Casimir inequalities for the spin-(1, 1, ½, ½) Heisenberg polyacene strip

Each cell n ∈ ℤ has spins aₙ, bₙ, cₙ and dₙ of lengths 1, 1, ½ and ½ (ħ = 1), and

H = Σₙ [−2 (aₙ·cₙ + bₙ·dₙ + cₙ·aₙ₊₁ + dₙ·bₙ₊₁) + aₙ·bₙ].

Bound the ground-state energy per cell, e, in exact rationals by adding angular momenta.

Bounds and percentage ranges are rounded outwards (lower ends down, upper ends up). The gap and percentages come from the printed bounds.

Averaged over n, let x = ⟨aₙ·cₙ + bₙ·dₙ + cₙ·aₙ₊₁ + dₙ·bₙ₊₁⟩/4 and y = ⟨aₙ·bₙ⟩, so that e = −8x + y. A block here is two groups of spins, with one coupling inside each and one between them. The pairs in a group of total length A add up to [A(A + 1) − Σs(s + 1)]/2, and groups of lengths A ≥ B have a scalar product in [−B(A + 1), AB]. A block's lowest level, averaged over its images under the lattice's symmetries, is a linear inequality on the means, and a linear program combines these.

Single bonds give x ≤ 1/2 and y ≥ −2, so e ≥ −4 − 2 = −6. Such blocks of three, four, five or six gain nothing in x and y alone.

All two-group blocks of up to six among seven consecutive spins (ordered a₁, b₁, c₁, d₁, a₂, …), with 10 unknowns, stay at −6.

From above, take products of blocks in which two groups at full length are coupled to their least total spin. The projection theorem gives the moments, and a bond between blocks has their product. Periods of 1 and 2 cells were searched.
- Single spins, repeated every cell: point a₁, c₁ up and b₁, d₁ down. Then x = 1/2 and y = −1, so e ≤ −5.
- Pairs: nothing lower was found.
- Up to five spins: nothing lower was found.

Numerically, weighted clusters of 10 spins certify e ≥ −5.415 (0.2 s for the best cluster tried), and a matrix-product state of bond dimension 32 certifies e ≤ −5.334 (0.8 s). The gap between the rational bounds −6 and −5 is 1.00, about 19% of |e| ≈ 5.334. By the numerical bounds, the rational lower bound's own error is 58 to 67% of that gap.

The matrix-product state has x = 0.4805 and y = −1.4904 (uncertified). Its excess over −6 is the sum of each inequality's slack times its multiplier:

inequality | slack | multiplier | product
x ≤ 1/2 | 0.0195 | 8 | 0.1560
y ≥ −2 | 0.5096 | 1 | 0.5096

These products, from the rounded means, add up to 0.6656.